Ising model on the oblique lattice, with J₁, J₂, J₃, J₅, J₆ and h

The infinite oblique lattice consists of the integer points (x, y), with metric R² = 3x² + 2xy + 4y². Each site has a spin σ = ±1, and H = Σ J σᵢσⱼ − Σ h σᵢ, counting each pair once, with couplings labelled by symmetry class.

class | R² | example | pairs per site
1 | 3 | (0,0) to (1,0) | 1
2 | 4 | (0,0) to (0,1) | 1
3 | 5 | (1,0) to (0,1) | 1
5 | 12 | (2,0) to (0,1), no site at its midpoint | 1
6 | 15 | (1,0) to (0,2) | 1

Bound the ground-state energy per site, E₀, for (J₁, J₂, J₃, J₅, J₆, h) = (−3, −1, 3, −1, 1, 2), (4, −2, −1, 1, 1, 6), (6, 2, −2, −2, −1, 7), (8, 7, −2, −6, 1, 1), (6, 1, 4, −1, 2, 24) and (4, 2, 3, 1, −1, 13).

With spatial averages M = ⟨σ⟩ and C = ⟨σᵢσⱼ⟩, the energy per site is E = J₁C₁ + J₂C₂ + J₃C₃ + J₅C₅ + J₆C₆ − hM. An inequality that holds in every state of a small cluster can be averaged over all the cluster's symmetry images. That makes it a linear constraint on these moments in any configuration, periodic or not. Below, a, b, c, … are the values on a cluster's sites, in order, and brackets give the classes of their pairs. Each step adds a constraint that the last optimum violates, and minimizes E again. The steps were picked from a wider search, with the final certificate known.

For (−3, −1, 3, −1, 1, 2), E = −2M − 3C₁ − C₂ + 3C₃ − C₅ + C₆. Term by term, E ≥ −11 at the moments (M, C₁, C₂, C₃, C₅, C₆) = (1, 1, 1, −1, 1, −1).
On the pair a (1,0), b (0,2) [in class 6], L₁ = ⟨(1−a)(1−b)⟩ = 1 − 2M + C₆ ≥ 0. It was −2 at the last optimum; now linear programming gives E ≥ −9 at (1, 1, 1, −1, 1, 1).
On the triangle a (0,0), b (1,0), c (0,1) [ab in class 1; ac in 2; bc in 3], ⟨(b+c−a)²⟩ = 3 − 2C₁ − 2C₂ + 2C₃ ≥ 1, as the sum is odd, so L₂ = 1 − C₁ − C₂ + C₃ ≥ 0. It was −2; now E ≥ −7 at (1, 1, −1, −1, 1, 1).
On (0,0), (0,1) [in class 2], L₃ = ⟨(1−a)(1−b)⟩ = 1 − 2M + C₂ ≥ 0. It was −2, but (0, 1, −1, −1, 1, −1) still reaches −7.
On (1,0), (2,0), (0,1) [ab in 1; ac in 3; bc in 5], (a−b+c)² ≥ 1 gives L₄ = 1 − C₁ + C₃ − C₅ ≥ 0. It was −2; now E ≥ −5 at (0, 1, −1, −1, −1, −1).
On (1,0), (0,1), (0,2) [bc in 2; ab in 3; ac in 6], (a+b+c)² ≥ 1 gives L₅ = 1 + C₂ + C₃ + C₆ ≥ 0. It was −2; now E ≥ −13/3 at (1/3, 1, −1/3, −1/3, −1/3, −1/3).
The certificate is E + 13/3 = (2/3)L₁ + (5/3)L₂ + (1/3)L₃ + L₄ + (1/3)L₅ + (1/3)(1 − C₁), in which no term is negative. From above, a search of periodic cells suggests σ = −1 only where y ≡ 0 mod 3 (3-site cell). Per cell 0 of 3, 2 of 3, 2 of 3, 2 of 3 and 2 of 3 pairs are antiparallel, which matches the optimum, so E₀ = −13/3.
Relative to the ordering energy (a uniformly random configuration’s energy minus this one’s), 13/3, the gap went 154%, 108%, 62%, 62%, 15%, 0, and dropping one constraint reopens it to 15% (L₁), 62% (L₂), 15% (L₃), 31% (L₄) or 15% (L₅). For general couplings the multipliers are (4J₆ + h − 2J₂ − 2J₃ − 2J₅)/6 on L₁, (4J₃ + 4J₅ + h − 2J₂ − 2J₆)/6 on L₂, (J₂ + J₃ + J₅ − 2J₆ + h)/3 on L₃, −J₅ on L₄, (2J₂ + 2J₃ + 2J₅ + 2J₆ − h)/6 on L₅ and (2J₂ + 2J₅ + 2J₆ − 6J₁ − 4J₃ − h)/6 on (1 − C₁). Varying h alone, the proof holds for 1 ≤ h ≤ 4. Below 1 the structure is beaten by σ = −1 only where y ≡ 0, 1 mod 4 (4-site cell), with moments (0, 1, 0, 0, 0, −1). Above 4 it is beaten by σ = +1 everywhere, with moments (1, 1, 1, 1, 1, 1).

For (4, −2, −1, 1, 1, 6), E = −6M + 4C₁ − 2C₂ − C₃ + C₅ + C₆. With L₁ to L₅, E ≥ −13 at (1, −1, 1, 1, −1, 1).
On (0,0), (1,0) [in class 1], L₆ = ⟨(1−a)(1−b)⟩ = 1 − 2M + C₁ ≥ 0. It was −2; now E ≥ −9 at (0, −1, 1, 1, −1, −1).
On the sites of L₂, (a+b−c)² ≥ 1 gives L₇ = 1 + C₁ − C₂ − C₃ ≥ 0. It was −2; now E ≥ −7 at (0, −1, 1, −1, −1, −1).
On the sites of L₄, (a+b+c)² ≥ 1 gives L₈ = 1 + C₁ + C₃ + C₅ ≥ 0. It was −2; now E ≥ −6 at (1/2, 0, 1, 0, −1, 0).
On (2,0), (0,1) [in class 5], L₉ = ⟨(1−a)(1−b)⟩ = 1 − 2M + C₅ ≥ 0. It was −1; now E ≥ −17/3 at (1/3, −1/3, 1, −1/3, −1/3, −1/3).
The certificate is E + 17/3 = L₁ + (5/3)L₆ + (5/3)L₇ + (2/3)L₈ + (1/3)L₉ + (1/3)(1 − C₂). Take σ = −1 only where x ≡ 0 mod 3 (3-site cell). Per cell 2 of 3, 0 of 3, 2 of 3, 2 of 3 and 2 of 3 pairs are antiparallel, which matches the optimum, so E₀ = −17/3.
Relative to the ordering energy, 17/3, the gap went 129%, 59%, 24%, 5.9%, 0, and dropping one constraint reopens it to 12% (L₁), 59% (L₆), 59% (L₇), 24% (L₈) or 5.9% (L₉). For general couplings the multipliers are J₆ on L₁, (J₁ + J₃ − 2J₅ − 2J₆ + h)/3 on L₆, (2J₁ − 4J₃ + 2J₅ + 2J₆ − h)/6 on L₇, (2J₁ + 2J₃ + 2J₅ + 2J₆ − h)/6 on L₈, (4J₅ + h − 2J₁ − 2J₃ − 2J₆)/6 on L₉ and (4J₃ + h − 2J₁ − 6J₂ − 2J₅ − 2J₆)/6 on (1 − C₂). Varying h alone, the proof holds for 4 ≤ h ≤ 10. Below 4 the structure is beaten by σ = −1 only where x + y ≡ 0 mod 2 (2-site cell), with moments (0, −1, −1, 1, −1, −1). Above 10 it is beaten by σ = +1 everywhere, with moments (1, 1, 1, 1, 1, 1).

For (6, 2, −2, −2, −1, 7), E = −7M + 6C₁ + 2C₂ − 2C₃ − 2C₅ − C₆. With L₁ to L₉, E ≥ −13 at (0, −1, −1, 1, 1, 1).
On the sites of L₄, (a+b−c)² ≥ 1 gives L₁₀ = 1 + C₁ − C₃ − C₅ ≥ 0. It was −2; now E ≥ −9 at (0, −1, −1, 1, −1, 1).
On the sites of L₅, (b+c−a)² ≥ 1 gives L₁₁ = 1 + C₂ − C₃ − C₆ ≥ 0. It was −2, but (0, −1, −1, −1, 1, 1) still reaches −9.
On the sites of L₂, (a+b+c)² ≥ 1 gives L₁₂ = 1 + C₁ + C₂ + C₃ ≥ 0. It was −2; now E ≥ −22/3 at (1/3, −1/3, −1/3, −1/3, 1, 1).
The certificate is E + 22/3 = (1/3)L₃ + (19/6)L₆ + 2L₁₀ + (5/6)L₁₁ + (5/6)L₁₂ + (1/6)(1 − C₆). Take σ = −1 only where x − y ≡ 0 mod 3 (3-site cell). Per cell 2 of 3, 2 of 3, 2 of 3, 0 of 3 and 0 of 3 pairs are antiparallel, which matches the optimum, so E₀ = −22/3.
Relative to the ordering energy, 22/3, the gap went 77%, 23%, 23%, 0, and dropping one constraint reopens it to 2.3% (L₃), 64% (L₆), 50% (L₁₀), 23% (L₁₁) or 23% (L₁₂). The simpler choice of σ = −1 only where x + y ≡ 0 mod 2 (2-site cell) has moments (0, −1, −1, 1, −1, −1), so the certificate's nonzero term is 1 − C₆ = 2, and it lies (1/6)·2 = 1/3 above the lower bound.

For (8, 7, −2, −6, 1, 1), E = −M + 8C₁ + 7C₂ − 2C₃ − 6C₅ + C₆. With L₁ to L₁₂, E ≥ −13 at (0, 0, −1, 0, 1, 0).
The certificate is E + 13 = (1/2)L₃ + L₅ + (11/2)L₁₀ + (5/2)L₁₂ + 3(1 + C₂) + (1/2)(1 − C₅). Take σ = −1 only where x + 2y ≡ 0, 1 mod 4 (4-site cell). Per cell 2 of 4, 4 of 4, 2 of 4, 0 of 4 and 2 of 4 pairs are antiparallel, which matches the optimum, so E₀ = −13.
Relative to the ordering energy, 13, dropping one constraint reopens the gap to 3.8% (L₃), 7.7% (L₅), 85% (L₁₀) or 38% (L₁₂). As M = −(1/2)L₃ + (1/2)(1 + C₂), any configuration within ε of E₀ has −ε ≤ M ≤ (1/6)ε.

For (6, 1, 4, −1, 2, 24), E = −24M + 6C₁ + C₂ + 4C₃ − C₅ + 2C₆. With L₁ to L₁₂, E ≥ −16 at (1/2, 0, 0, −1, 0, 0).
On (1,0), (0,1) [in class 3], L₁₃ = ⟨(1−a)(1−b)⟩ = 1 − 2M + C₃ ≥ 0. It was −1; now E ≥ −40/3 at (1/3, −1/3, −1/3, −1/3, 1, −1/3).
On the parallelogram a (1,−1), b (0,0), c (1,0), d (0,1) [bc in 1; ac, bd in 2; ab, cd in 3; ad in 6], ⟨(a+b+c+d−1)²⟩ = 5 − 8M + 2C₁ + 4C₂ + 4C₃ + 2C₆ ≥ 1, so L₁₄ = 2 − 4M + C₁ + 2C₂ + 2C₃ + C₆ ≥ 0. It was −4/3; now E ≥ −13 at (1/2, 0, 0, 0, 1, 0).
The certificate is E + 13 = (7/4)L₁ + (1/2)L₃ + L₄ + (27/4)L₆ + (5/2)L₁₃ + (1/4)L₁₄. Take σ = −1 only where x + 2y ≡ 0 mod 4 (4-site cell). Per cell 2 of 4, 2 of 4, 2 of 4, 0 of 4 and 2 of 4 pairs are antiparallel, which matches the optimum, so E₀ = −13.
Relative to the ordering energy, 13, the gap went 23%, 2.6%, 0, and dropping one constraint reopens it to 23% (L₁), 2.6% (L₃), 29% (L₆), 13% (L₁₃) or 2.6% (L₁₄). Dropping just L₄ costs nothing. For general couplings the multipliers are (6J₆ + h − 2J₁ − 2J₂ − 2J₃)/8 on L₁, (2J₂ + h − 2J₁ − 2J₃ − 2J₆)/4 on L₃, −J₅ on L₄, (6J₁ − 2J₂ − 2J₃ − 8J₅ − 2J₆ + h)/8 on L₆, (2J₃ + 4J₅ + h − 2J₁ − 2J₂ − 2J₆)/4 on L₁₃ and (2J₁ + 2J₂ + 2J₃ + 2J₆ − h)/8 on L₁₄. Varying h alone, the proof holds for 22 ≤ h ≤ 26. Below 22 the structure is beaten by σ = −1 only where x ≡ 0 mod 2 (2-site cell), with moments (0, −1, 1, −1, 1, −1). Above 26 it is beaten by σ = +1 everywhere, with moments (1, 1, 1, 1, 1, 1).

For (4, 2, 3, 1, −1, 13), E = −13M + 4C₁ + 2C₂ + 3C₃ + C₅ − C₆. With L₁ to L₁₄, E ≥ −26/3 at (1/3, −1/3, −1/3, −1/3, −1/3, 1).
On the parallelogram a (0,0), b (1,0), c (−1,1), d (0,1) [ab, cd in 1; ad in 2; ac, bd in 3; bc in 5], ⟨(a+b+c+d−1)²⟩ = 5 − 8M + 4C₁ + 2C₂ + 4C₃ + 2C₅ ≥ 1, so L₁₅ = 2 − 4M + 2C₁ + C₂ + 2C₃ + C₅ ≥ 0. It was −4/3; now E ≥ −15/2 at (1/2, 0, 0, 0, 0, 1).
The certificate is E + 15/2 = (9/8)L₃ + (9/4)L₆ + (1/8)L₉ + (5/4)L₁₃ + (7/8)L₁₅ + (1 − C₆). Take σ = −1 only where 2x + y ≡ 0 mod 4 (4-site cell). Per cell 2 of 4, 2 of 4, 2 of 4, 2 of 4 and 0 of 4 pairs are antiparallel, which matches the optimum, so E₀ = −15/2.
Relative to the ordering energy, 15/2, the gap went 16%, 0, and dropping one constraint reopens it to 0.74% (L₃), 20% (L₆), 2.2% (L₉), 11% (L₁₃) or 16% (L₁₅). The simpler choice of σ = −1 only where x − y ≡ 0 mod 3 (3-site cell) has moments (1/3, −1/3, −1/3, −1/3, 1, 1), so the certificate's nonzero term is L₉ = 4/3, and it lies (1/8)·(4/3) = 1/6 above the lower bound.

The searches whose results were kept took 0.4 s.